Rydberg blockade on a 3×3 array, at detuning Δ = 1

9 atoms sit on a square grid of spacing 1:
  1  2  3
  4  5  6
  7  8  9
A radius of 1.2 blockades 12 pairs: 1–2, 1–4, 2–3, 2–5, 3–6, 4–5, 4–7, 5–6, 5–8, 6–9, 7–8, 8–9. No such pair may be doubly excited. In units of half the Rabi frequency, H = −Σ σˣᵢ − Δk on the allowed configurations, where k counts excited atoms and Δ = 1. Bound the lowest energy E₀.

Bounds, including those on Hψ/ψ, ⟨k⟩ and the cliques' levels, are rounded outwards (lower ones down, upper ones up). Widths come from the printed bounds.

Keeping the blockade only inside the cliques {1,2}, {3,6}, {4,7}, {5}, {8,9} enlarges the space, which can only lower the energy. Each clique is then a superatom whose drive grows as √size, with lowest level −(1 + √(1 + 4×2))/2 = −2 and −(1 + √(1 + 4×1))/2 > −1.619, so E₀ ≥ −4×2 − 1.619 = −9.619.

Off-diagonal elements are ≤ 0, so E₀ ≥ min Hψ/ψ for any ψ > 0 (Barta). The N(k) configurations with k excitations leave at most F(k) atoms free to be excited. Take ψ = 1.07ᵏ. Then Hψ/ψ (last column) is lowest for an excited set that leaves the most free:
k | N | such a set | its free atoms | F | −k/1.07 − k − 1.07F ≥
0 | 1 | {} | {1…9} | 9 | −9.63
1 | 9 | {1} | {3,5…9} | 6 | −8.36
2 | 24 | {1,3} | {5,7,8,9} | 4 | −8.15
3 | 22 | {1,3,5} | {7,9} | 2 | −7.95
4 | 6 | {1,3,5,7} | {9} | 1 | −8.81
5 | 1 | {1,3,5,7,9} | {} | 0 | −9.68
So this ψ gives E₀ ≥ −9.68. From above, ψ = 1.9ᵏ weights the rows by N×3.61ᵏ ≈ 1, 32.5, 313, 1035, 1019, 613. The unrounded weights give ⟨k⟩ ≥ 3.618, so E₀ ≤ −(1 + 2/1.9)⟨k⟩ ≤ −7.42.

Now let ψ be any function of k. Barta gives E₀ ≥ −8.4 if every ratio r(k) = ψ(k+1)/ψ(k) has F(k)r(k) ≤ 8.4 − k − k/r(k−1). Rounding each down:
  r(0) = 8.4/9 → 0.933
  r(1) = (8.4 − 1 − 1/0.933)/6 → 1.054
  r(2) = (8.4 − 2 − 2/1.054)/4 → 1.125
  r(3) = (8.4 − 3 − 3/1.125)/2 → 1.366
  r(4) = (8.4 − 4 − 4/1.366)/1 → 1.471
and finally 8.4 − 5 − 5/1.471 ≈ 0.00095 ≥ 0. This is a tridiagonal eigenproblem with squared off-diagonals (k+1)F(k) = 9, 12, 12, 8, 5. Rayleigh's upper bound replaces F(k) by its mean (k+1)N(k+1)/N(k), giving 9, 2²×24/9 ≈ 10.7, 3²×22/24 ≈ 8.25, 4²×6/22 ≈ 4.36, 5²×1/6 ≈ 4.17.

Or each excited atom brings its own factor:
atoms | neighbours | factor | true occupation ≈
1, 3, 7, 9 | 1: {2,4} | 1.21 | 0.71
2, 4, 6, 8 | 2: {1,3,5} | 0.78 | 0.003
5 | 5: {2,4,6,8} | 1.21 | 0.70
Of the 63 configurations, none is worse than the first of these three:
  none excited, all free: −5×1.21 − 4×0.78 ≥ −9.170
  {1,3,5,7,9} excited, none free: −5 − 5/1.21 ≥ −9.133
  {2,4,6,8} excited, none free: −4 − 4/0.78 ≥ −9.129
So E₀ ≥ −9.170, against −9.68 with one factor.

Barta's and Rayleigh's bounds, each optimized separately, with parameters counted after symmetry and widths relative to the 3.1175 that driving provably gains below −5:
  ψ(k), from the two tridiagonal eigenvalues (5 parameters): [−8.3986, −7.5617], 27%
  a factor per excited atom (3 parameters): [−9.1438, −8.1148], 33%
  × a function of k (7 parameters): [−8.2767, −8.1160], 5.2%
  × a factor per free atom (10 parameters): [−8.1377, −8.1172], 0.66%
  × pair factors at distance 2 in the blockade graph (13 parameters): [−8.1271, −8.1173], 0.31%
  eigenvector (all 63 configurations): [−8.1176, −8.1175]

Eigenvectors also give E₀ ≥ −7.2668 at Δ = 0.75 and −9.0359 at 1.25. By concavity in Δ, the ground state's ⟨k⟩ lies between 4(8.1175 − 7.2668) = 3.4028 and 4(9.0359 − 8.1175) = 3.6736.